Bosons with density-assisted hopping on the chain at filling 1

Each site of the infinite chain holds any number of bosons, n = b†b. A site has 2 neighbours.
H = −Σ_⟨ij⟩ K_ij + Σ u_i, with K_ij = b_i†b_j + (2/3)b_i†(n_i + n_j)b_j + h.c. and u = 10n(n − 1).
Bound e, the lowest energy per site at mean density ⟨n⟩ = 1.

Bounds and percentage ranges are rounded outwards (lower ends down, upper ends up), and the tail's coefficients down. Gaps and other percentages come from the printed numbers.

Anderson's bound writes H as a sum of overlapping cluster Hamiltonians h, each at least its lowest level. Single bonds need no chemical potential here. Each h conserves N = Σ n, so small N can be diagonalized (levels at or near the minimum are rounded down, to certified floors). For the tail of large N, h is bounded by a sum of one-site floors, since K_ij ≤ κ_i + κ_j with κ = (1/3)n + (4/3)n².
A bond has h = −K₁₂ + ½(u₁ + u₂). On |1, 1⟩, |2, 0⟩ (symmetrized) it is [0, −10/3; −10/3, 10]. For N = 0…2 the lowest levels are 0, −1, −1.00926. For whole n the floor is (11/3)n² − (16/3)n ≥ 5n − 20/3 on each end, so h ≥ 5N − 40/3, which is at least 1.66666 from N = 3 on. So e ≥ −1.00926 ≥ −1.0093.

For the star of bonds around a site, let h be 0.75u − 5.13n at the centre, plus the mean of 0.25u + 0.34n − K over its 2 neighbours. For N = 0…5 the lowest levels are 0, −5.2227, −5.4844, −5.48912, −4.1418, −2.1835. For whole n the floor is (37/6)n² − 12.964n ≥ 1.7n − 8.4974 on the centre and (7/12)n² − (187/150)n ≥ 1.7n − 3.59 on each of 2 tips, so h ≥ 1.7N − 15.6774, which is at least −5.4774 from N = 6 on. The stars add up to H with u replaced by u − 4.79n, so e ≥ 4.79 − 5.48912 ≥ −0.6992.

Trial states bound e from above. The best Gutzwiller product of one-site states that was found has probabilities P(0), P(1), … ≈ 0.013, 0.975, 0.012, <0.001, … with |⟨b⟩| = 0.27. From its unrounded amplitudes, on-site energy 0.2479 and hopping −0.2526 give e ≤ −0.0047. Products of clusters of 2 sites, holding 1/2 of the bonds, give −0.2704. A pair gas starts from n = 1 everywhere, with energy 0. Exciting a bond to (|2, 0⟩ + |0, 2⟩)/√2 costs Δ = 20, with matrix element τ = 10/3. Let ψ be the square root of a distribution that excites disjoint bonds with weight y² each, y = 0.15. As ψ ≥ 0 and no off-diagonal element of H is positive, other hops can be dropped, and a bond that is excited with probability w adds at most w(Δ − 2τ/y). The monomer–dimer recursion gives w ≥ 0.021086. With 1 bond per site that adds at most −0.5154, so e ≤ −0.5154. Matrix-product states of bond dimension 2, 4, 8 and 12 give −0.3140, −0.5685, −0.5686 and −0.5689.

In the table, a cluster's bonds first have equal weights within a class, each with its share of its ends. Then each u, n and bond gets its own weight. The chemical potential is optimized for every entry. Sectors up to the listed N are certified one by one, on symmetric states, which hold the lowest level by Perron–Frobenius. An asterisk means that the tail's floor is reached, so a higher N could do better. Gaps from the reweighted bounds to −0.5689 are relative to T = 1.16, the size of the hopping energy in the matrix-product state.
clusters | sites | N ≤ | states in the largest sector | e ≥ (equal) | e ≥ (reweighted) | gap | seconds
bonds | 2 | 24 | 13 | −1.0093 | −1.0093 | 38% | 0.06
stars | 3 | 6 | 16 | −0.7533 | −0.6991 | 11% | 0.07
4 consecutive sites | 4 | 16 | 489 | −0.6873 | −0.6164 | 4.1% | 0.8
5 consecutive sites | 5 | 19 | 4455 | −0.6571 | −0.5913* | 1.9% | 2
6 consecutive sites | 6 | 23 | 49140 | −0.6394 | −0.5818* | 1.1% | 25
7 consecutive sites | 7 | 19 | 88660 | −0.6277 | −0.5785* | 0.83% | 69
8 consecutive sites | 8 | 17 | 173052 | −0.6193 | −0.5780* | 0.78% | 140

For the 8 consecutive sites, leaving the weights of n, of u or of the bonds unoptimized gives −0.5949, −0.6130 or −0.5998. With all weights free, also making equivalent sites agree on every P(n) up to n = 4 gives −0.5727. Thus −0.5727 ≤ e ≤ −0.5689, and the Gutzwiller bound is too high by 48% to 49% of T.

With the hopping scaled by s, using reweighted 5 consecutive sites:
s | e ≥ | Gutzwiller e ≤ | its largest |⟨b⟩|
1/4 | −0.0350 | 0.0000 | 0
1/2 | −0.1418 (limited by the tail) | 0.0000 | 0
3/4 | −0.3244 (limited by the tail) | 0.0000 | 0
5/4 | −0.9506 (limited by the tail) | −0.2349 | 0.63
As e is concave in s, the true hopping energy at s = 1 is at least (−0.9506 + 0.5689)/0.25 = −1.5268 and at most (−0.5689 + 0.3244)/0.25 = −0.978.